Raising a lower bound a few operators at a time: one C–N π bond and two lone pairs of the singlet N#C[C]C#N

The singlet C₃N₂ (SMILES N#C[C]C#N, with its heavy atoms numbered from the left). It lies along z. Bond lengths in Å: C4–N5 1.17. We keep 6 electrons in 4 localized RHF/6-31G orbitals, and freeze the other 26. Filled in the mean field: 1 = sp(N5), 2 = πy(C4–N5), 3 = px(C3). Empty: 4 = πy*(C4–N5).

Let a_p and b_p remove an up and a down electron from orbital p, and E_pq = a_p†a_q + b_p†b_q. Then H = Σ h_pq E_pq + ½ Σ (pq|rs) (E_pq E_rs − δ_qr E_ps) is defined by these rounded integrals, with h_pq = h_qp and (pq|rs) = (qp|rs) = (rs|pq). Any others are set to zero. That can drop small repulsion integrals. With that and the rounding, this H is only a model of the active space. Energies are in millihartree.
h11 = −2610, h22 = −2400, h33 = −1988, h44 = −2196, h24 = 144
(11|11) = 771, (11|22) = 402, (11|33) = 192, (11|44) = 567, (22|22) = 473, (22|33) = 306, (22|44) = 489, (33|33) = 502, (33|44) = 261, (44|44) = 595
(12|12) = 27, (13|13) = 2, (14|14) = 76, (23|23) = 5, (24|24) = 139, (34|34) = 2
(11|24) = −163, (22|24) = 19, (33|24) = 61, (44|24) = −76
(12|14) = −42, (23|34) = 2

E₀ is the lowest energy of this finite-basis H for N↑ = 3 up and N↓ = 3 down electrons. Write u_p = a_p†a_p and d_p = b_p†b_p for the occupations. ⟨H⟩ is linear in the moments, the expectation values of normal-ordered products, which make up the reduced density matrices (RDMs). As H is real, we can take the state to be real, so that a product and its adjoint have the same moment. We also average every state over exchanging up and down, so that ⟨d1⟩ = ⟨u1⟩ and so on. Minimizing ⟨H⟩ over all values of the moments that meet a chosen set of necessary conditions is a semidefinite program, and gives a lower bound (the variational 2-RDM method, or bootstrap).

The N-representability conditions that we impose are:
- Sum rules: ⟨(N↑ − 3)X⟩ = ⟨(N↓ − 3)X⟩ = 0, where X is 1, a_p†a_q or b_p†b_q.
- Box bounds: a product of occupations has a moment between 0 and 1, and any other moment is within ±0.5.
- ⟨A†A⟩ ≥ 0 for each single operator A that is a product of one or two creators or annihilators.
- The square O†O has ⟨O†O⟩ ≥ 0 for every real combination O of the operators in a chosen basis, so that their moment matrix ⟨A†B⟩ is positive semidefinite. It has a block for each way of changing N↑ and N↓, up to exchanging them: a†a (with b†b and 1), a†b, aa, ba, a†a†, a†b†, a and a†. Complete blocks give the P (pair), Q (hole pair) and G (particle–hole) conditions. With only two holes, Q alone would already be exact.

This H is small enough to diagonalize, so we do that first. To make a trial state, we take the main kets of the exact lowest state, and optimize and round their amplitudes. This trial state, which we don't normalize, gives an upper bound. In its kets, pq creates the singlet pair a_p†b_q† + a_q†b_p†, and pp creates a_p†b_p†.
ψ = 200|11 22 33⟩ − 30|11 33 44⟩ − 13|22 33 44⟩ − 4|11 24 33⟩
Its energy is U ≈ −8743.659, and its correlation energy, counted from its first ket, is 26. The orbitals hold 1.99, 1.96, 2.00 and 0.05 electrons. By the gap we mean U minus the lower bound, and by a gain or loss a rise or fall of the lower bound. We also solve with complete blocks beforehand, and use that bound and E₀ to judge our progress and decide when to stop.

We start with an empty basis. The bound is then −10394.

At each step we look for single operators or small groups that would rule out the current minimizer, and shortlist them, mainly by cheap estimates that use ψ. We try each candidate by solving again, and keep the one that raises the bound most per operator. Those that we show or work through are picked afterwards: the winner, and a sample that favours large gains and violations. Choices are made before rounding, and ties or very near ties are broken arbitrarily. Gains, losses and computed bounds follow from the rounded gaps, so a very small gain or loss shows as zero. Moments, matrix entries, weights and other diagnostics are each rounded from unrounded values, so they can disagree in the last digits, or show as zero when small. Numbers are computed in floating point unless they are called proved. Proved bounds are rounded outwards, and the windows between them come from the printed numbers, as do percentages. By the minimizer we mean the optimal moments, taken near their analytic centre if they aren't unique.

The dual solution is a certificate: it writes ⟨H⟩ as the bound plus nonnegative terms, such as weighted squares. A term's slack is its value in ψ, so the slacks add up to the gap and show where the bound, or ψ, falls short. In a tight certificate, an operator's square can therefore have a large weight only if the operator nearly annihilates ψ. A certificate's split into squares isn't unique, so squares that we quote in different places can come from different splits.

Step 1. The gap is 1650. We try 22 candidates, and show 12.
(a) The minimizer has ⟨d1a2†a4⟩ = 0.5 (−0.02 in ψ; coefficient −652 in ⟨H⟩, counting every term with this moment), ⟨u1⟩ = 1, ⟨u2⟩ = 1, ⟨u4⟩ = 0, ⟨u1d2⟩ = 1, ⟨u1d4⟩ = 0 and ⟨a2†a4⟩ = 0. For O = a2†b1† − a4†b1†,
⟨O†O⟩ = [1 − ⟨u1⟩ − ⟨u2⟩ + ⟨u1d2⟩] + [1 − ⟨u1⟩ − ⟨u4⟩ + ⟨u1d4⟩] − 2[⟨d1a2†a4⟩ − ⟨a2†a4⟩] = 0.00 + 0.00 − 1.00 = −1.00, against 0 in ψ.
Adding a2†b1† and a4†b1† would constrain ⟨d1a2†a4⟩, whose box-bound term has slack 274. They gain 364.
(b) The minimizer has ⟨d3a2†a4⟩ = −0.5 (−0.02 in ψ; coefficient 244 in ⟨H⟩), ⟨u2d3⟩ = 1 and ⟨u3d4⟩ = 0. For O = a3†b2 − a3†b4,
⟨O†O⟩ = [⟨u2⟩ − ⟨u2d3⟩] + [⟨u4⟩ − ⟨u3d4⟩] − 2[⟨a2†a4⟩ − ⟨d3a2†a4⟩] = 0.00 + 0.00 − 1.00 = −1.00, against 0 in ψ.
Adding a3†b2 and a3†b4 would constrain ⟨d3a2†a4⟩, whose box-bound term has slack 177. They gain 274.
(c) The minimizer has ⟨a2†b4†b2a4⟩ = −0.5 (0.00 in ψ; coefficient 278 in ⟨H⟩) and ⟨u1a2†a4⟩ = 0.5 (−0.02 in ψ; coefficient −484 in ⟨H⟩). For A = a2†a4, B = b2†b4, C = u1 and D = d3,
⟨A†A⟩ = ⟨u4⟩ − ⟨u2u4⟩ = 0
⟨A†B⟩ = ⟨a2†b4†b2a4⟩ = −0.5, ⟨B†B⟩ = ⟨u4⟩ − ⟨u2u4⟩ = 0
⟨A†C⟩ = ⟨u1a2†a4⟩ = 0.5, ⟨B†C⟩ = ⟨d1a2†a4⟩ = 0.5, ⟨C†C⟩ = ⟨u1⟩ = 1
⟨A†D⟩ = ⟨d3a2†a4⟩ = −0.5, ⟨B†D⟩ = ⟨u3a2†a4⟩ = −0.5, ⟨C†D⟩ = ⟨u1d3⟩ = 1, ⟨D†D⟩ = ⟨u3⟩ = 1
So O = A + B − 0.8C + 0.8D has ⟨O†O⟩ = −4.2, against 0.05 in ψ.
Adding u1, a2†a4, b2†b4 and d3 would constrain ⟨d1a2†a4⟩, ⟨u1a2†a4⟩, ⟨d3a2†a4⟩, ⟨u3a2†a4⟩ and ⟨a2†b4†b2a4⟩, whose box-bound terms have slack 274 + 195 + 177 + 165 + 139 = 950. They gain 933.
Gains from other candidates: a2†a4, b2†b4 and d3 → 395; a1†b2 and a1†b4 → 364; b4a1, b1a2 and b1a4 → 336; a1†a2† and a1†a4† → 360; a1†b2†, a1†b4† and a2†b1† → 475; a1†b2†, a1†b4†, a2†b1† and a4†b1† → 551; a1†b2†, a2†b1† and a4†b1† → 475; a2†b3†, a3†b2†, a3†b4† and a4†b3† → 285; a2†b3† and a4†b3† → 274.
We keep u1, a2†a4, b2†b4 and d3. To see why u1 and d3 go together, note that u1|11 22 33⟩ = d3|11 22 33⟩. So this ket of ψ is annihilated by u1 − d3. Its square averages to 0.004 in ψ, against 1.0 for u1 alone. The new certificate has d3 in the square of b2†b4 − 0.72 u1 + 0.66 d3 + 0.6 a2†a4, with weight 357.

In tables, O combines the new operators, and perhaps some already in the basis, so that its square has a negative average at the minimizer.

Step 2. The gap is 717. We try 22 candidates, and show 6.
Terms with most slack, taking at most one from each block: 267(0.5 − ⟨d4a2†a4⟩) has 133; 278(0.5 + ⟨a2†b2†b4a4⟩) has 98.
The off-diagonal moments that lower the minimizer's energy most, relative to ψ, are ⟨d4a2†a4⟩ = 0.5 (0.00 in ψ; coefficient −304 in ⟨H⟩), ⟨d1a2†a4⟩ = 0.16 (−0.02 in ψ; coefficient −652 in ⟨H⟩) and ⟨a2†b2†b4a4⟩ = −0.5 (−0.15 in ψ; coefficient 278 in ⟨H⟩).
The minimizer has ⟨d2a2†a4⟩ = −0.5 (−0.02 in ψ; coefficient 76 in ⟨H⟩), ⟨u1⟩ = 1, ⟨u2⟩ = 0.97, ⟨u4⟩ = 0.03, ⟨u1u2⟩ = 0.97, ⟨u2u4⟩ = 0 and ⟨d1a2†a4⟩ = 0.16. For O = b2†b4 + 0.8 u2 − 0.6 u1,
⟨O†O⟩ = [⟨u4⟩ − ⟨u2u4⟩] + 0.64⟨u2⟩ + 0.36⟨u1⟩ + 1.6⟨d2a2†a4⟩ − 1.2⟨d1a2†a4⟩ − 0.96⟨u1u2⟩ = 0.03 + 0.62 + 0.36 − 0.80 − 0.19 − 0.93 = −0.91, against 0.061 in ψ.
Adding u2 would constrain ⟨d2a2†a4⟩, whose box-bound term has slack 54. It gains 204.
Other candidates:
add | O | ⟨O†O⟩ | in ψ | gain
d2 | a2†a4 + 0.4 d2 | −0.22 | 0.16 | 203
b4†b2 | a2†a4 + 0.4 b4†b2 | −0.22 | 0.061 | 100
d4 | a2†a4 − d4 | −0.95 | 0.043 | 189
a2†b4, a4†b4 | a2†b4 + a4†b4 | −1.0 | 0.02 | 184
a1†b4†, a2†b1† | a1†b4† − a2†b1† | −1.0 | 0 | 84
We keep u2, which counts the up electrons in πy(C4–N5). Note that u2|11 22 33⟩ = u1|11 22 33⟩. So this ket of ψ is annihilated by u2 − u1. Its square averages to 0.026 in ψ, against 1.0 for u2 alone. The new certificate has u2 in the square of b2†b4 − 0.83 u1 + 0.54 a2†a4 + 0.44 u2 + …, with weight 431, and its cross terms with u2 supply 205 of the coefficient 576 of ⟨a2†a4⟩ in ⟨H⟩.

Step 3. The gap is 513. We try 22 candidates, and show 8.
Terms with most slack: 278(0.5 + ⟨a2†b2†b4a4⟩) has 98; 168(0.5 − ⟨a1†b1†b4a2⟩) has 84.
Off the diagonal, the energy is lowered most by ⟨a2†b2†b4a4⟩ = −0.5 (−0.15 in ψ; coefficient 278 in ⟨H⟩), ⟨a1†b1†b4a2⟩ = 0.5 (0.00 in ψ; coefficient −168 in ⟨H⟩), ⟨a1†b2†b1a4⟩ = 0.5 (0.00 in ψ; coefficient −168 in ⟨H⟩) and ⟨a1†b4†b1a4⟩ = −0.5 (0.00 in ψ; coefficient 152 in ⟨H⟩).
The minimizer has ⟨a1†b2†b1a4⟩ = 0.5 (0.00 in ψ; coefficient −168 in ⟨H⟩), ⟨a1†b3†b1a3⟩ = −0.5 (0.00 in ψ; coefficient 4 in ⟨H⟩), ⟨a2†b3†b4a3⟩ = −0.5 (0.00 in ψ; coefficient 8 in ⟨H⟩), ⟨u1⟩ = 1, ⟨u3⟩ = 1, ⟨u4⟩ = 0, ⟨u1d1⟩ = 1, ⟨u2d4⟩ = 0 and ⟨u3d3⟩ = 1. For O = a1†b1 + a2†b4 − a3†b3,
⟨O†O⟩ = [⟨u1⟩ − ⟨u1d1⟩] + [⟨u4⟩ − ⟨u2d4⟩] + [⟨u3⟩ − ⟨u3d3⟩] − 2⟨a1†b2†b1a4⟩ + 2⟨a1†b3†b1a3⟩ + 2⟨a2†b3†b4a3⟩ = 0.00 + 0.00 + 0.00 − 1.00 − 1.00 − 1.00 = −3.00, against 0.02 in ψ.
Adding a1†b1, a2†b4 and a3†b3 would constrain ⟨a1†b2†b1a4⟩, ⟨a2†b3†b4a3⟩ and ⟨a1†b3†b1a3⟩, whose box-bound terms have slack 84 + 4 + 2 = 90. They gain 90.
Other candidates:
add | O | ⟨O†O⟩ | in ψ | gain
a4†a2 | b2†b4 + 0.4 a4†a2 | −0.24 | 0.061 | 109
b4†b2 | a2†a4 + 0.4 b4†b2 | −0.24 | 0.061 | 103
a1†b1, a2†b4 | a1†b1 + a2†b4 | −1.0 | 0.02 | 84
b2a1, b4a1, b1a4 | b1a4 + 0.9 b4a1 − 0.3 b2a1 | −1.1 | 0.14 | 127
b4a1, b1a2, b1a4 | b4a1 + 0.9 b1a4 − 0.3 b1a2 | −1.1 | 0.14 | 127
a1†b4†, a2†b1† | a1†b4† − a2†b1† | −1.0 | 0 | 84
a2†b3†, a3†b4† | a2†b3† + a3†b4† | −1.0 | 0 | 4
We keep a4†a2, which moves an electron from πy(C4–N5) to πy*(C4–N5). Note that b2†b4|11 33 44⟩ = a4†a2|11 22 33⟩. These kets have amplitudes −30 and 200 in ψ, so they cancel in b2†b4 + 0.15 a4†a2. Its square averages to 0.00040 in ψ, against 0.022 for b2†b4 alone. The new certificate has a4†a2 in the square of b2†b4 − 0.34 u1 + 0.28 u2 + 0.2 a4†a2 + …, with weight 680, and its cross terms with a4†a2 supply all of the coefficient 278 of ⟨a2†b2†b4a4⟩ in ⟨H⟩.

Step 4. The gap is 404. We try 23 candidates, and show 9.
(a) The minimizer has ⟨a1†b2†b1a4⟩ = 0.5 (0.00 in ψ; coefficient −168 in ⟨H⟩), ⟨u1⟩ = 0.99, ⟨u2⟩ = 0.96, ⟨u4⟩ = 0.05, ⟨u1d2⟩ = 0.96 and ⟨u1d4⟩ = 0.04. For O = a1†b2† − a4†b1†,
⟨O†O⟩ = [1 − ⟨u1⟩ − ⟨u2⟩ + ⟨u1d2⟩] + [1 − ⟨u1⟩ − ⟨u4⟩ + ⟨u1d4⟩] − 2⟨a1†b2†b1a4⟩ = 0.01 + 0.00 − 1.00 = −0.99, against 0 in ψ.
Adding a1†b2† and a4†b1† would constrain ⟨a1†b2†b1a4⟩, whose box-bound term has slack 84. They gain 84.
(b) The minimizer has ⟨a1†b1†b4a2⟩ = 0.5 (0.00 in ψ; coefficient −168 in ⟨H⟩), ⟨u1d1⟩ = 0.99 and ⟨u2d4⟩ = 0.04. For O = a1†b1† − a4†b2†,
⟨O†O⟩ = [1 − 2⟨u1⟩ + ⟨u1d1⟩] + [1 − ⟨u2⟩ − ⟨u4⟩ + ⟨u2d4⟩] − 2⟨a1†b1†b4a2⟩ = 0.01 + 0.03 − 1.00 = −0.96, against 0.01 in ψ.
Adding a1†b1† and a4†b2† would constrain ⟨a1†b1†b4a2⟩, whose box-bound term has slack 84. They gain 83.
Gains from other candidates: a1†a2 and b1†b4 → 83; a1†a4 and b1†b2 → 83; a1†b1 and a2†b4 → 83; a1†b1, a2†b4 and a3†b3 → 89; b4a1 and b1a4 → 68; a1†b1†, a2†b2† and a3†b3† → 34; a1†b4† and a4†b1† → 76.
We keep a1†b2† and a4†b1†. Since a1†b2† puts an electron into the nearly full sp(N5), it nearly annihilates ψ, and its square averages to about 0 there. The new certificate has a1†b2† in the square of a4†b1† − 0.52 a1†b2†, with weight 162, and its cross terms with a1†b2† supply all of the coefficient −168 of ⟨a1†b2†b1a4⟩ in ⟨H⟩.

Step 5. The gap is 320. We try 22 candidates, and show 6.
Terms with most slack: 168(0.5 − ⟨a1†b1†b4a2⟩) has 84; 152(0.5 + ⟨a1†b4†b1a4⟩) has 76; 152(0.5 + ⟨a1†b1†b4a4⟩) has 66.
Off the diagonal, the energy is lowered most by ⟨a1†b1†b4a2⟩ = 0.5 (0.00 in ψ; coefficient −168 in ⟨H⟩), ⟨a1†b4†b1a4⟩ = −0.5 (0.00 in ψ; coefficient 152 in ⟨H⟩), ⟨a1†b1†b4a4⟩ = −0.5 (−0.06 in ψ; coefficient 152 in ⟨H⟩) and ⟨a1†b1†b2a2⟩ = −0.5 (0.01 in ψ; coefficient 54 in ⟨H⟩).
The minimizer has ⟨a1†b1†b4a2⟩ = 0.5 (0.00 in ψ; coefficient −168 in ⟨H⟩), ⟨u1⟩ = 0.99, ⟨u4⟩ = 0.05, ⟨u1d2⟩ = 0.96 and ⟨u1d4⟩ = 0.04. For O = a1†b4 + a2†b1,
⟨O†O⟩ = [⟨u4⟩ − ⟨u1d4⟩] + [⟨u1⟩ − ⟨u1d2⟩] − 2⟨a1†b1†b4a2⟩ = 0.01 + 0.03 − 1.00 = −0.96, against 0.03 in ψ.
Adding a1†b4 and a2†b1 would constrain ⟨a1†b1†b4a2⟩, whose box-bound term has slack 84. They gain 81.
Other candidates:
add | O | ⟨O†O⟩ | in ψ | gain
a1†a4, b1†b4 | a1†a4 + b1†b4 | −1.0 | 0.01 | 74
a3†a2, b3†b4 | a3†a2 + b3†b4 | −1.0 | 0 | 4
a3†a4, b3†b4 | a3†a4 + b3†b4 | −1.0 | 0 | 2
a1†b4† | a1†b4† + a4†b1† | −1.0 | 0 | 77
a2†b1† | a1†b2† + a2†b1† | −1.0 | 0 | 28
We keep a1†b4†, which puts a pair into sp(N5) and πy*(C4–N5). Since a1†b4† puts an electron into the nearly full sp(N5), it nearly annihilates ψ, and its square averages to about 0 there. The new certificate has a1†b4† in the square of a1†b4† + 0.65 a4†b1† + 0.4 a1†b2†, with weight 117, and its cross terms with a1†b4† supply all of the coefficient 152 of ⟨a1†b4†b1a4⟩ in ⟨H⟩.

Step 6. The gap is 243.4. We try 22 candidates, and show 8.
Slack in each block or other part of the certificate, leaving out any that rounds to zero: box bounds 231, single operators 4, a†a 8.
(a) The minimizer has ⟨a1†b1†b4a2⟩ = 0.5 (0.00 in ψ; coefficient −168 in ⟨H⟩), ⟨a1†b1†b4a4⟩ = −0.5 (−0.06 in ψ; coefficient 152 in ⟨H⟩), ⟨u1d1⟩ = 0.99, ⟨u2d4⟩ = 0.05, ⟨u4d4⟩ = 0.01 and ⟨d4a2†a4⟩ = 0.04. For O = b4a4 − 0.9 b4a2 + 0.7 b1a1,
⟨O†O⟩ = ⟨u4d4⟩ + 0.81⟨u2d4⟩ + 0.49⟨u1d1⟩ − 1.8⟨d4a2†a4⟩ + 1.4⟨a1†b1†b4a4⟩ − 1.26⟨a1†b1†b4a2⟩ = 0.01 + 0.04 + 0.49 − 0.07 − 0.70 − 0.63 = −0.86, against 0.43 in ψ.
Adding b1a1, b4a2 and b4a4 would constrain ⟨a1†b1†b4a2⟩ and ⟨a1†b1†b4a4⟩, whose box-bound terms have slack 84 + 66 = 150. They gain 125.1.
(b) The minimizer has ⟨u1⟩ = 0.99, ⟨u4⟩ = 0.05, ⟨u1d2⟩ = 0.95, ⟨u1d4⟩ = 0.05 and ⟨d1a2†a4⟩ = −0.02. For O = a1†b4 + 0.8 a2†b1 − 0.3 a4†b1,
⟨O†O⟩ = [⟨u4⟩ − ⟨u1d4⟩] + 0.64[⟨u1⟩ − ⟨u1d2⟩] + 0.09[⟨u1⟩ − ⟨u1d4⟩] − 1.6⟨a1†b1†b4a2⟩ + 0.6⟨a1†b1†b4a4⟩ + 0.48⟨d1a2†a4⟩ = 0.00 + 0.03 + 0.08 − 0.80 − 0.30 − 0.01 = −1.00, against 0.06 in ψ.
Adding a1†b4, a2†b1 and a4†b1 would constrain ⟨a1†b1†b4a2⟩ and ⟨a1†b1†b4a4⟩, whose box-bound terms have slack 84 + 66 = 150. They gain 142.6.
(c) For O = a1†b4 + a2†b1,
⟨O†O⟩ = [⟨u4⟩ − ⟨u1d4⟩] + [⟨u1⟩ − ⟨u1d2⟩] − 2⟨a1†b1†b4a2⟩ = 0.00 + 0.04 − 1.00 = −0.96, against 0.03 in ψ.
Adding a1†b4 and a2†b1 would constrain ⟨a1†b1†b4a2⟩, whose box-bound term has slack 84. They gain 81.4.
Gains from other candidates: a1†a2, a2†a1 and b1†b2 → 52.8; a1†b2 and a4†b1 → 63.1; a1†b4 and a4†b1 → 58.4; a1†b1†, a2†b2† and a3†b3† → 34.0; a2†b1† → 26.8.
We keep a1†b4, a2†b1 and a4†b1.

Step 7. The gap is 100.8. We try 22 candidates, and show 10.
Terms with most slack: 54(0.5 + ⟨a1†b1†b2a2⟩) has 28; 54(0.5 + ⟨a1†b2†b1a2⟩) has 27.
(a) The minimizer has ⟨a1†b2†b1a2⟩ = −0.5 (0.00 in ψ; coefficient 54 in ⟨H⟩), ⟨u2⟩ = 0.94 and ⟨u1u2⟩ = 0.91. For O = a1†a2 + b1†b2,
⟨O†O⟩ = 2[⟨u2⟩ − ⟨u1u2⟩] + 2⟨a1†b2†b1a2⟩ = 0.06 − 1.00 = −0.94, against 0.008 in ψ.
Adding a1†a2 and b1†b2 would constrain ⟨a1†b2†b1a2⟩, whose box-bound term has slack 27. They gain 25.0, though neither helps alone.
(b) The minimizer has ⟨a2†b2†b3a3⟩ = −0.5 (0.00 in ψ; coefficient 10 in ⟨H⟩), ⟨u3⟩ = 1, ⟨u2d2⟩ = 0.89 and ⟨u3d3⟩ = 1. For O = a2†b2† + a3†b3†,
⟨O†O⟩ = [1 − 2⟨u2⟩ + ⟨u2d2⟩] + [1 − 2⟨u3⟩ + ⟨u3d3⟩] + 2⟨a2†b2†b3a3⟩ = 0.01 + 0.00 − 1.00 = −0.99, against 0.02 in ψ.
Adding a2†b2† and a3†b3† would constrain ⟨a2†b2†b3a3⟩, whose box-bound term has slack 5. They gain 5.0, though neither helps alone.
(c) The minimizer has ⟨a1†b1†b2a2⟩ = −0.5 (0.01 in ψ; coefficient 54 in ⟨H⟩) and ⟨u1⟩ = 0.97. For O = b1†b2 + 0.7 a1†a2 + 0.7 a2†a1,
⟨O†O⟩ = 1.49[⟨u2⟩ − ⟨u1u2⟩] + 0.49[⟨u1⟩ − ⟨u1u2⟩] + 1.4⟨a1†b2†b1a2⟩ + 1.4⟨a1†b1†b2a2⟩ = 0.04 + 0.03 − 0.70 − 0.70 = −1.33, against 0.03 in ψ.
Adding a1†a2, a2†a1 and b1†b2 would constrain ⟨a1†b1†b2a2⟩ and ⟨a1†b2†b1a2⟩, whose box-bound terms have slack 28 + 27 = 55. They gain 50.8, though none of them helps alone.
Gains from other candidates: a1†a2, b1†b2 and b2†b1 → 50.8; a2†a1 and b1†b2 → 24.6; a3†a2 and b3†b4 → 4.0; a3†a4 and b3†b4 → 2.0; a1†b2 → 28.1; a1†b1†, a2†b2† and a3†b3† → 34.0; a2†b1† → 25.3.
We keep a1†b2, which moves an electron from πy(C4–N5) to sp(N5) and flips its spin.

Step 8. The gap is 72.7. We try 22 candidates, and show 7.
Terms with most slack: 54(0.5 + ⟨a1†b2†b1a2⟩) has 27; the square of b2†b4 − 0.84 u1 + 0.78 d3 + 0.57 a2†a4 + … with weight 382 has 8.
Off the diagonal, the energy is lowered most by ⟨a1†b2†b1a2⟩ = −0.5 (0.00 in ψ; coefficient 54 in ⟨H⟩), ⟨d4a2†a4⟩ = 0.06 (0.00 in ψ; coefficient −304 in ⟨H⟩), ⟨a2†b2†b4a4⟩ = −0.20 (−0.15 in ψ; coefficient 278 in ⟨H⟩) and ⟨a1†b1†b4a4⟩ = −0.15 (−0.06 in ψ; coefficient 152 in ⟨H⟩).
add | O | ⟨O†O⟩ | in ψ | gain
a3†a2, b3†b2 | a3†a2 + b3†b2 | −1.0 | 0 | 5.0
a3†a2, b3†b4 | a3†a2 + b3†b4 | −1.0 | 0 | 4.0
u3 | u3 − d3 − 0.4 a2†a4 + 0.4 b2†b4 | −0.036 | 0.0070 | 5.0
a2†b4, a3†b3 | a2†b4 − a3†b3 | −1.0 | 0.02 | 4.0
a2†b1† | a1†b2† + a2†b1† | −0.95 | 0 | 26.0
a2†b2†, a3†b3† | a2†b2† + a3†b3† | −1.0 | 0.02 | 5.0
a3†b3†, a4†b2† | a3†b3† + a4†b2† | −1.0 | <0.01 | 4.0
We keep a2†b1†, which puts a pair into sp(N5) and πy(C4–N5).

Step 9. The gap is 46.7. We try 22 candidates, and show 10.
Slack by part: box bounds 26.0, single operators 2.0, a†a 10.9, a†b 7.8.
Terms with most slack: the square of b2†b4 − 0.84 u1 + 0.79 d3 + 0.58 a2†a4 + … with weight 374 has 8; the square of a1†b4 − 0.61 a1†b2 − 0.18 a4†b1 + 0.13 a2†b1 with weight 393 has 7.
Off the diagonal, the energy is lowered most by ⟨d4a2†a4⟩ = 0.06 (0.00 in ψ; coefficient −304 in ⟨H⟩), ⟨a2†b2†b4a4⟩ = −0.20 (−0.15 in ψ; coefficient 278 in ⟨H⟩), ⟨a1†b1†b4a4⟩ = −0.16 (−0.06 in ψ; coefficient 152 in ⟨H⟩) and ⟨d3a2†a4⟩ = −0.042 (−0.017 in ψ; coefficient 244 in ⟨H⟩).
add | O | ⟨O†O⟩ | in ψ | gain
1 | d3 + 0.5 a2†a4 − 1 | −0.019 | 0.0056 | 12.0
u3 | u3 − d3 − 0.4 a2†a4 + 0.4 b2†b4 | −0.033 | 0.0070 | 4.8
a3†a4, b3†b2, b3†b4 | a3†a4 + 0.7 b3†b2 + 0.7 b3†b4 | −1.4 | 0 | 6.0
a3†a4, b3†b4 | a3†a4 + b3†b4 | −1.0 | 0 | 2.0
u4 | b2†b4 − 0.6 u4 + 0.2 a4†a2 | −0.031 | 0.013 | 13.0
d1 | b2†b4 + 0.7 u2 − 0.7 d1 + 0.2 a4†a2 | −0.014 | 0.016 | 4.8
d2 | u1 − 0.8 d3 − 0.7 a2†a4 − 0.5 d2 + 0.3 u2 | −0.010 | 0.014 | 2.6
b4†b2 | a2†a4 − 0.7 u1 + 0.7 d3 + 0.2 b4†b2 | −0.017 | 0.0049 | 8.4
a2†b4, a3†b3 | a2†b4 − a3†b3 | −1.0 | 0.02 | 4.0
a2†b2†, a3†b3† | a2†b2† + a3†b3† | −1.0 | 0.02 | 5.0
We keep u4, which counts the up electrons in πy*(C4–N5).

Step 10. The gap is 33.7. We try 22 candidates, and show 7.
Slack by part: box bounds 26.0, single operators 2.0, a†a 2.0, a†b 3.7.
Terms with most slack: 10(0.5 + ⟨a2†b3†b2a3⟩) has 5; 10(0.5 + ⟨a2†b2†b3a3⟩) has 5; 8.0(0.5 + ⟨a2†b4†b3a3⟩) has 4.0.
Off the diagonal, the energy is lowered most by ⟨a2†b2†b4a4⟩ = −0.171 (−0.146 in ψ; coefficient 278 in ⟨H⟩), ⟨a1†b1†b4a4⟩ = −0.10 (−0.06 in ψ; coefficient 152 in ⟨H⟩), ⟨a2†b3†b2a3⟩ = −0.5 (0.00 in ψ; coefficient 10 in ⟨H⟩) and ⟨a2†b2†b3a3⟩ = −0.5 (0.00 in ψ; coefficient 10 in ⟨H⟩).
add | O | ⟨O†O⟩ | in ψ | gain
a3†a4, b3†b2 | a3†a4 + b3†b2 | −1.0 | 0 | 4.0
a3†a4, b3†b4 | a3†a4 + b3†b4 | −1.0 | 0 | 2.0
a2†b4, a3†b3 | a2†b4 − a3†b3 | −1.0 | 0.02 | 4.0
a1†b1†, a2†b2†, a3†b3† | a3†b3† + 0.7 a1†b1† + 0.7 a2†b2† | −1.4 | 0.02 | 7.0
a1†b1†, a3†b3† | a1†b1† + a3†b3† | −1.0 | <0.01 | 2.0
a2†b2†, a2†b4†, a3†b3† | a3†b3† + 0.7 a2†b2† + 0.7 a2†b4† | −1.4 | 0.01 | 9.3
a2†b2†, a3†b3† | a2†b2† + a3†b3† | −1.0 | 0.02 | 5.0
We keep a2†b2†, a2†b4† and a3†b3†. The new certificate has a2†b2† in the square of a2†b2† + 0.38 a2†b4† + 0.05 a3†b3†, with weight 105, and its cross terms with a2†b2† supply all of the coefficient 10 of ⟨a2†b2†b3a3⟩ in ⟨H⟩.

Step 11. The gap is 24.38. We try 22 candidates, and show 8.
Slack by part: box bounds 17.0, a†a 1.8, a†b 3.5, a†b† 2.1.
(a) The minimizer has ⟨a3†b3†b4a4⟩ = −0.5 (0.00 in ψ; coefficient 4 in ⟨H⟩), ⟨u3⟩ = 1, ⟨u4⟩ = 0.04, ⟨u3d3⟩ = 1 and ⟨u4d4⟩ = 0.03. For O = a3†b3† + 0.4 a4†b4†,
⟨O†O⟩ = [1 − 2⟨u3⟩ + ⟨u3d3⟩] + 0.16[1 − 2⟨u4⟩ + ⟨u4d4⟩] + 0.8⟨a3†b3†b4a4⟩ = 0.00 + 0.15 − 0.40 = −0.25, against 0.16 in ψ.
Adding a4†b4† would constrain ⟨a3†b3†b4a4⟩, whose box-bound term has slack 2.0. It gains 7.08.
(b) The minimizer has ⟨a1†b1†b3a3⟩ = −0.5 (0.00 in ψ; coefficient 4 in ⟨H⟩), ⟨u1⟩ = 0.99 and ⟨u1d1⟩ = 0.98. For O = a1†b1† + a3†b3†,
⟨O†O⟩ = [1 − 2⟨u1⟩ + ⟨u1d1⟩] + [1 − 2⟨u3⟩ + ⟨u3d3⟩] + 2⟨a1†b1†b3a3⟩ = 0.00 + 0.00 − 1.00 = −1.00, against less than 0.01 in ψ.
Adding a1†b1† would constrain ⟨a1†b1†b3a3⟩, whose box-bound term has slack 2.0. It gains 2.07.
Gains from other candidates: a3†a4 and b3†b2 → 4.00; a3†a4 and b3†b4 → 2.00; a2†b4 and a3†b3 → 3.99; a2†b3† and a3†b2† → 5.00; a2†b3† and a3†b4† → 4.00; a3†b2† and a4†b3† → 4.00.
We keep a4†b4†, which puts a pair into πy*(C4–N5). Note that a2†b2†|11 33 44⟩ = a4†b4†|11 22 33⟩. These kets have amplitudes −30 and 200 in ψ, so they cancel in a2†b2† + 0.15 a4†b4†. Its square averages to 0 in ψ, against 0.022 for a2†b2† alone. The new certificate has a4†b4† in the square of a2†b2† + 0.33 a2†b4† + 0.15 a4†b4† + 0.03 a3†b3†, with weight 435, and its cross terms with a4†b4† supply 134 of the coefficient 278 of ⟨a2†b2†b4a4⟩ in ⟨H⟩.

Step 12. The gap is 17.30. We try 22 candidates, and show 10.
Slack by part: box bounds 15.0, a†a 1.0, a†b 1.2, a†b† 0.1.
Terms with most slack: 10(0.5 + ⟨a2†b3†b2a3⟩) has 5.0; 8.0(0.5 + ⟨a2†b3†b4a3⟩) has 4.0; 4.0(0.5 + ⟨a1†b3†b1a3⟩) has 2.0.
(a) The minimizer has ⟨a2†b3†b4a3⟩ = −0.5 (0.00 in ψ; coefficient 8 in ⟨H⟩), ⟨u2⟩ = 0.97, ⟨u4⟩ = 0.03, ⟨u2u3⟩ = 0.97 and ⟨u3u4⟩ = 0.03. For O = a3†a2 + b3†b4,
⟨O†O⟩ = [⟨u2⟩ − ⟨u2u3⟩] + [⟨u4⟩ − ⟨u3u4⟩] + 2⟨a2†b3†b4a3⟩ = 0.00 + 0.00 − 1.00 = −1.00, against 0 in ψ.
Adding a3†a2 and b3†b4 would constrain ⟨a2†b3†b4a3⟩, whose box-bound term has slack 4.0. They gain 4.00, though neither helps alone.
(b) The minimizer has ⟨a1†b1†b3a3⟩ = −0.5 (0.00 in ψ; coefficient 4 in ⟨H⟩), ⟨u1⟩ = 0.99, ⟨u3⟩ = 1, ⟨u1d1⟩ = 0.99 and ⟨u3d3⟩ = 1. For O = a1†b1† + a3†b3†,
⟨O†O⟩ = [1 − 2⟨u1⟩ + ⟨u1d1⟩] + [1 − 2⟨u3⟩ + ⟨u3d3⟩] + 2⟨a1†b1†b3a3⟩ = 0.01 + 0.00 − 1.00 = −0.99, against less than 0.01 in ψ.
Adding a1†b1† would constrain ⟨a1†b1†b3a3⟩, whose box-bound term has slack 2.0. It gains 3.65.
(c) The minimizer has ⟨a2†b3†b2a3⟩ = −0.5 (0.00 in ψ; coefficient 10 in ⟨H⟩) and ⟨u2d3⟩ = 0.97. For O = a2†b3† + a3†b2†,
⟨O†O⟩ = 2[1 − ⟨u2⟩ − ⟨u3⟩ + ⟨u2d3⟩] + 2⟨a2†b3†b2a3⟩ = 0.00 − 1.00 = −1.00, against 0 in ψ.
Adding a2†b3† and a3†b2† would constrain ⟨a2†b3†b2a3⟩, whose box-bound term has slack 5.0. They gain 5.00, though neither helps alone.
Gains from other candidates: a3†a4 and b3†b2 → 4.00; a3†a4 and b3†b4 → 2.00; a1†b1, a2†b2 and a3†b3 → 6.99; a2†b2 and a3†b3 → 4.99; a2†b3†, a3†b2† and a3†b4† → 9.02; a2†b3†, a3†b2† and a4†b3† → 9.02; a2†b3† and a3†b4† → 4.00.
We keep a1†b1†, which puts a pair into sp(N5). Note that a1†b1†|22 33 44⟩ = a4†b4†|11 22 33⟩. These kets have amplitudes −13 and 200 in ψ, so they cancel in a1†b1† + 0.065 a4†b4†. Its square averages to 0 in ψ, against 0.0041 for a1†b1† alone. The new certificate has a1†b1† in the square of a1†b1† − 0.08 a2†b4† + 0.07 a4†b4† + 0.03 a2†b2† + …, with weight 1078, and its cross terms with a1†b1† supply all of the coefficient 152 of ⟨a1†b1†b4a4⟩ in ⟨H⟩.

Step 13. The gap is 13.65. We try 22 candidates, and show 6.
Off the diagonal, the energy is lowered most by ⟨a2†b3†b2a3⟩ = −0.5 (0.00 in ψ; coefficient 10 in ⟨H⟩), ⟨a2†b3†b4a3⟩ = −0.5 (0.00 in ψ; coefficient 8 in ⟨H⟩), ⟨a1†b3†b1a3⟩ = −0.5 (0.00 in ψ; coefficient 4 in ⟨H⟩) and ⟨a3†b4†b3a4⟩ = −0.5 (0.00 in ψ; coefficient 4 in ⟨H⟩).
add | O | ⟨O†O⟩ | in ψ | gain
a2†a3, a4†a3, b2†b3 | b2†b3 + 0.8 a2†a3 + 0.3 a4†a3 | −1.0 | 0.13 | 7.70
a3†a2, b3†b4 | a3†a2 + b3†b4 | −1.0 | 0 | 4.00
a2†b2, a3†b3 | a2†b2 − a3†b3 | −1.0 | <0.01 | 5.00
a2†b3†, a3†b2† | a2†b3† + a3†b2† | −1.0 | 0 | 5.00
a2†b3†, a3†b2†, a3†b4† | a2†b3† + 0.7 a3†b2† + 0.7 a3†b4† | −1.4 | 0 | 9.01
a2†b3†, a3†b2†, a4†b3† | a3†b2† + 0.7 a2†b3† + 0.7 a4†b3† | −1.4 | 0 | 9.01
We keep a2†b3†, a3†b2† and a3†b4†.

Step 14. The gap is 4.64. We try 17 candidates, and show 8.
(a) The minimizer has ⟨a3†b4†b3a4⟩ = −0.5 (0.00 in ψ; coefficient 4 in ⟨H⟩), ⟨u3⟩ = 1, ⟨u4⟩ = 0.03 and ⟨u3d4⟩ = 0.03. For O = a3†b4† + a4†b3†,
⟨O†O⟩ = 2[1 − ⟨u3⟩ − ⟨u4⟩ + ⟨u3d4⟩] + 2⟨a3†b4†b3a4⟩ = 0.00 − 1.00 = −1.00, against 0 in ψ.
Adding a4†b3† would constrain ⟨a3†b4†b3a4⟩, whose box-bound term has slack 2.00. It gains 2.00.
(b) The minimizer has ⟨a1†b3†b1a3⟩ = −0.5 (0.00 in ψ; coefficient 4 in ⟨H⟩), ⟨u1⟩ = 1.00, ⟨u1d1⟩ = 1.00, ⟨u3d3⟩ = 1, ⟨u4d4⟩ = 0.03 and ⟨a1†b4†b1a4⟩ = 0. For O = a3†b3 − 0.7 a1†b1 − 0.7 a4†b4,
⟨O†O⟩ = [⟨u3⟩ − ⟨u3d3⟩] + 0.49[⟨u1⟩ − ⟨u1d1⟩] + 0.49[⟨u4⟩ − ⟨u4d4⟩] + 1.4⟨a1†b3†b1a3⟩ + 1.4⟨a3†b4†b3a4⟩ − 0.98⟨a1†b4†b1a4⟩ = 0.00 + 0.00 + 0.00 − 0.70 − 0.70 + 0.00 = −1.40, against less than 0.01 in ψ.
Adding a1†b1, a3†b3 and a4†b4 would constrain ⟨a1†b3†b1a3⟩ and ⟨a3†b4†b3a4⟩, whose box-bound terms have slack 2.00 + 2.00 = 4.00. They gain 4.00, though none of them helps alone.
(c) The minimizer has ⟨u1d3⟩ = 1.00. For O = a1†b3† + a3†b1†,
⟨O†O⟩ = 2[1 − ⟨u1⟩ − ⟨u3⟩ + ⟨u1d3⟩] + 2⟨a1†b3†b1a3⟩ = 0.00 − 1.00 = −1.00, against 0 in ψ.
Adding a1†b3† and a3†b1† would constrain ⟨a1†b3†b1a3⟩, whose box-bound term has slack 2.00. They gain 2.00, though neither helps alone.
Gains from other candidates: a1†a3 and b1†b3 → 1.98; a3†a1 and b3†b1 → 2.00; a3†a4 and b3†b4 → 2.00; a3†b3 and a4†b4 → 2.00; b4a3 and b3a4 → 1.88.
We keep a4†b3†, which puts a pair into px(C3) and πy*(C4–N5). The new certificate has a4†b3† in the square of a4†b3† + 0.01 a3†b4† + …, with weight 207, and its cross terms with a4†b3† supply all of the coefficient 4 of ⟨a3†b4†b3a4⟩ in ⟨H⟩.

Steps 15 and 16, showing only what we keep:
step | gap | add | O | ⟨O†O⟩ | in ψ | gain
15 | 2.644 | a3†a1, b3†b1 | a3†a1 + b3†b1 | −1.0 | 0 | 2.000
16 | 0.644 | b4†b2 | a2†a4 + b2†b4 + 0.15 a4†a2 + 0.15 b4†b2 | −0.0064 | 0.0016 | 0.639

With 27 operators added, the bound is −8743.664 and the gap is 0.005. We stop here, because little is left to gain in this way.

If a square averages to −v at the minimizer, forcing it up to zero should raise the bound by about kv²/2, where k is its stiffness. A new operator often gains more than that, since it allows other squares too. One extra solve gives the stiffness of every square: 1/k = gᵀ(∇²Φ)⁻¹g, where g is the gradient of that average with respect to the independent moments, and Φ = −μ Σ log det is the interior-point solver's barrier, summed over the blocks and scalar inequalities, at the central path's point with μ = gap/200. These estimates can be a poor guide, so we leave them out at steps where box bounds account for much of the gap, and out of a step's table, or its set of worked examples, if that has an estimate far above the gap.

To judge what completing one block would gain, we can add up kv²/2 over the negative eigenvectors that it would have at the last minimizer:
block | lowest eigenvalue | Σ kv²/2 | gain
a†a | −0.0000009 | 0 | 0.001
a†b | 0 | 0 | 0.000
aa | 0.0042 | 0 | 0.000
ba | 0.0004 | 0 | 0.000
a†a† | −0.0000008 | 0 | 0.001
a†b† | 0 | 0 | 0.000
Completing every block, which gives all of P, Q and G, would leave a gap of 0.004. Adding the T1 and T2 conditions as well, ⟨O†O + OO†⟩ ≥ 0 for every cubic O, would leave 0.004.

To see which of the first 15 choices still matter, we take each out of the final basis in turn:
operators | gain when added | loss if removed now
u1, a2†a4, b2†b4, d3 | 933 | 499
u2 | 204 | 0.280
a4†a2 | 109 | 0.622
a1†b2†, a4†b1† | 84 | 103.0
a1†b4† | 77 | 76.0
a1†b4, a2†b1, a4†b1 | 142.6 | 0.000
a1†b2 | 28.1 | 0.000
a2†b1† | 26.0 | 26.99
u4 | 13.0 | 0.513
a2†b2†, a2†b4†, a3†b3† | 9.3 | 17.12
a4†b4† | 7.08 | 8.48
a1†b1† | 3.65 | 3.15
a2†b3†, a3†b2†, a3†b4† | 9.01 | 10.99
a4†b3† | 2.00 | 2.000
a3†a1, b3†b1 | 2.000 | 2.000

Call an orbital full if it holds over 1.5 electrons in ψ, empty if under 0.5, and otherwise half-full. This is what the bound loses when a whole class of operators is taken out of the basis, leaving aside the constant and any linear operators:
takes electrons from | puts them into | operators | loss
full | full | 7 | 362
empty | full | 3 | 176.6
full | empty | 3 | 8.45
empty | empty | 1 | 0.513
– | full, full | 7 | 139.4
– | empty, full | 5 | 170.7
– | empty, empty | 1 | 8.48

A cheaper search takes the candidate with the highest score per operator at each step, without trying the others. Let −v be the lowest eigenvalue that the candidate's block would have at the minimizer, and s the average in ψ of that eigenvector's square. From the same start, each score picks up to 13 operators, and stops sooner if it finds no candidate that fits. These are its picks, and the gap after each:
By the violation v: a1†b2†, a1†b4†, a2†b1† and a4†b1† → 1099; a2†b4, a3†b3 and a4†b4 → 903; a2†b2 → 675; a1†b1 → 673; a1†b1†, a2†b2† and a3†b3† → 639; a2†b4† → 551.
By the relative violation v/(v + s): a3†a1 and b3†b1 → 1648; a1†a3 → 1646; a3†a2 and b3†b4 → 1642; a3†a4 → 1280; b3†b2 → 1275; a2†a3 → 1266; a4†a3 → 1264; a1†b1 and a3†b3 → 1264; a2†b2 → 1237; a4†b4 → 1022.
By their product v²/(v + s): a1†b2†, a1†b4†, a2†b1† and a4†b1† → 1099; a1†b1†, a2†b4† and a4†b2† → 876; a3†b3† → 870; a2†b2† → 838; a4†b4† → 424; a2†b3†, a3†b2† and a3†b4† → 364.
The search above left 72.7 after 13 operators.

For a proof in whole numbers, we take the conditions that we chose, and leave out operators or split blocks wherever that loses little. We then search for whole numbers near their sum-of-squares certificate for 40⟨H⟩, by lattice reduction and simulated annealing. Each Gram matrix Z below is given by its lower triangle. It is positive semidefinite, since in Gaussian elimination every pivot is positive, and so Σ Z_AB ⟨A†B⟩ ≥ 0.

b2†b4: 14766
d3: 10052 9753
a2†a4: 5437 5387 7346
u4: −5290 −5124 −2861 2705
u1: −5139 −4933 −2767 2587 2512
u2: −4539 −4537 −2397 2387 2277 2132
a4†a2: 2170 1485 803 −782 −759 −671 319
b4†b2: 833 822 1114 −436 −422 −366 123 169
Pivots: 14766, 2910, 4368, 13, 14, 0.11, 0.03, 0.006

b3†b1: 3834
a3†a1: 80 3821
Pivots: 3834, 3819

a1†b1†: 42994
a3†b3†: 80 25525
a1†b2†: −30 −15 20494
a2†b1†: 30 15 1080 20479
a4†b1†: 22 −19 −1668 −3238 17112
a1†b4†: −22 19 −3232 −1692 3040 17104
a2†b3†: −6 −10 0 0 10 16 16768
a3†b2†: 6 10 0 0 −16 −10 200 16767
a2†b2†: 1080 200 0 0 44 −44 0 0 15606
a2†b4†: −3360 160 0 0 0 0 0 0 7434 12515
a3†b4†: −28 0 −17 0 19 0 93 −526 −40 0 5583
a4†b3†: 28 0 0 17 0 −19 −457 67 40 0 80 5569
a4†b4†: 3040 80 1 −1 −4 4 0 0 2276 655 −12 12 529
Pivots: 42994, 25525, 20494, 20422, 16490, 16089, 16768, 16765, 15577, 8624, 5566, 5555, 0.05

Single squares, with |O|² = O†O: 12020|a2†a3†|² + 22515|a1†a3†|² + 40673|a1†b3†|²
Sum rules: (N↑ − 3)(−17257 + 6863 u1 + 18583 u2 − 12308 a2†a4 − 6523 u3 + 27243 u4 − 12127 d1 + 3314 d2 − 2018 b2†b4 − 3295 d3 + 23271 d4)
Subtract the averages of all these from 40⟨H⟩. For example, these coefficients of 40⟨H⟩ split as follows:
⟨a2†a4⟩: 23040 = −6358 (a†a) − 1272 (a†b†) + 30670 (sum rules)
⟨u1a2†a4⟩: −19360 = −7052 (a†a) − 12308 (sum rules)
⟨d1a2†a4⟩: −26080 = −11122 (a†a) − 12940 (a†b†) − 2018 (sum rules)
⟨a1†b1†b4a4⟩: 6080 = 6080 (a†b†)
⟨u3a2†a4⟩: 9440 = 21748 (a†a) − 12308 (sum rules)
⟨d3a2†a4⟩: 9760 = 13744 (a†a) − 1966 (a†b†) − 2018 (sum rules)
⟨a2†b2†b4a4⟩: 11120 = 6568 (a†a) + 4552 (a†b†)
The remainder is −344024 − 3522⟨u3⟩ − 27⟨u1d1⟩ − 25⟨u1d3⟩ + 20⟨u2d4⟩ − 2150⟨u3d3⟩, which by the box bounds is at least −349748.
So E₀ ≥ −349748/40. The computed bound was −8743.664, so this shorter proof gives up 0.036.

With the trial state, we have proved −8743.700 ≤ E₀ ≤ −8743.658, a window of 0.042, or 0.16% of ψ's correlation energy. Our earlier diagonalization gave E₀ ≈ −8743.663, so the lower bound is off by 0.037 and the upper by 0.005.